Spectral gap of a quantum graph with eight vertices and twelve wires

The wires are AG, BF of length 1; AD, FG of length 2; AB, BE, CF, DH of length 3; AE, BC, CD, EG of length 4. The Hamiltonian is −d²/dx², with ψ continuous and outgoing slopes that add up to zero at each vertex, so λ₁ = 0. Bound the gap λ₂. Does deleting a wire raise it or lower it?

Bounds are rounded outwards (lower ones down, upper ones up). Percentages and ratios come from the printed bounds.

Cutting DH disconnects the graph, so rearrangement compares it only with an interval of the same length 34 (Nicaise): λ₂ ≥ π²/1156 ≥ 0.00853.

From above, take ψ linear on each wire, with A = −1, B = −2, C = 1, D = 6, E = −4, F = −2, G = −2, H = 11.

wire | ℓ | ∫ψ′² | ∫ψ | ∫ψ²
AB | 3 | 1/3 | −9/2 | 7
AD | 2 | 49/2 | 5 | 62/3
AE | 4 | 9/4 | −10 | 28
AG | 1 | 1 | −3/2 | 7/3
BC | 4 | 9/4 | −2 | 4
BE | 3 | 4/3 | −9 | 28
BF | 1 | 0 | −2 | 4
CD | 4 | 25/4 | 14 | 172/3
CF | 3 | 3 | −3/2 | 3
DH | 3 | 25/3 | 51/2 | 223
EG | 4 | 1 | −12 | 112/3
FG | 2 | 0 | −4 | 8
all | 34 | 201/4 | −2 | 1268/3

With its mean removed, λ₂ ≤ (201/4)/(1268/3 − (−2)²/34) = 10251/86200 ≤ 0.1190.

On all such functions, ∫ψ′² − 0.117∫ψ² has the diagonal (1.693, 1.488, 0.4043, 0.7323, 0.4043, 1.599, 1.477, 0.2163) and the off-diagonals −1.0195 for ℓ = 1, −0.539 for ℓ = 2, −0.3918 for ℓ = 3 and −0.328 for ℓ = 4. Of its pivots 1.69, 1.40, 0.327, 0.160, −0.296, 7.43, 1.66, 0.0013, one is negative, so these functions' gap exceeds 0.117. The rest of a general ψ vanishes at the vertices, adds its energy without a cross term, and costs at least π²/16. By Cauchy–Schwarz, 1/λ₂ ≤ 1/0.117 + 16/π², so λ₂ ≥ 0.09834. Dividing the wires into equal elements, the same two arguments give:

length | nodes | lower | upper | width/upper | time
1 | 30 | 0.1061 | 0.1074 | 1.2% | 2 ms
1/2 | 64 | 0.10632 | 0.10662 | 0.28% | 3 ms
1/4 | 132 | 0.106361 | 0.106434 | 0.069% | 10 ms
1/8 | 268 | 0.106371 | 0.106390 | 0.018% | 50 ms

On a wire of length ℓ, a solution of energy k² is fixed by its end values, which allows an exact count. The number of levels below k² is Σ⌊kℓ/π⌋ plus the number of negative Gaussian pivots of the vertex matrix with diagonal Σ cot kℓ and off-diagonals −1/sin kℓ.

Here every kℓ is below π, so only the pivots count.

k | pivots, A to H | count
0.32615 | 5.21, 4.30, 0.968, 0.385, −1.53, 18.3, 4.81, 8.0×10⁻⁶ | 1
0.32616 | 5.21, 4.30, 0.968, 0.385, −1.53, 18.3, 4.80, −8.6×10⁻⁵ | 2

The count alone gives 0.1063738 ≤ λ₂ ≤ 0.1063804, and its lower bound is 12 times the first one.

Deleting a wire removes both a connection and some length. The same count is repeated for each wire that lies on a loop.

deleted | trial ψ at its vertices | new λ₂ ≥ | new λ₂ ≤ | change of midpoint
AD | −1, 6 | 0.039050 | 0.039051 | −63%
CD | 1, 6 | 0.083104 | 0.083105 | −22%
AE | −1, −4 | 0.10439 | 0.10440 | −1.9%
BC | −2, 1 | 0.096420 | 0.096422 | −9.4%
CF | 1, −2 | 0.092284 | 0.092285 | −13%
BE | −2, −4 | 0.10028 | 0.10029 | −5.7%
EG | −4, −2 | 0.11319 | 0.11321 | +6.4%
AB | −1, −2 | 0.10520 | 0.10522 | −1.1%
AG | −1, −2 | 0.089943 | 0.089944 | −15%
BF | −2, −2 | 0.10444 | 0.10445 | −1.8%
FG | −2, −2 | 0.10513 | 0.10514 | −1.2%

Among these, the largest rise is 6.4%, for EG, and the largest fall is 63%, for AD.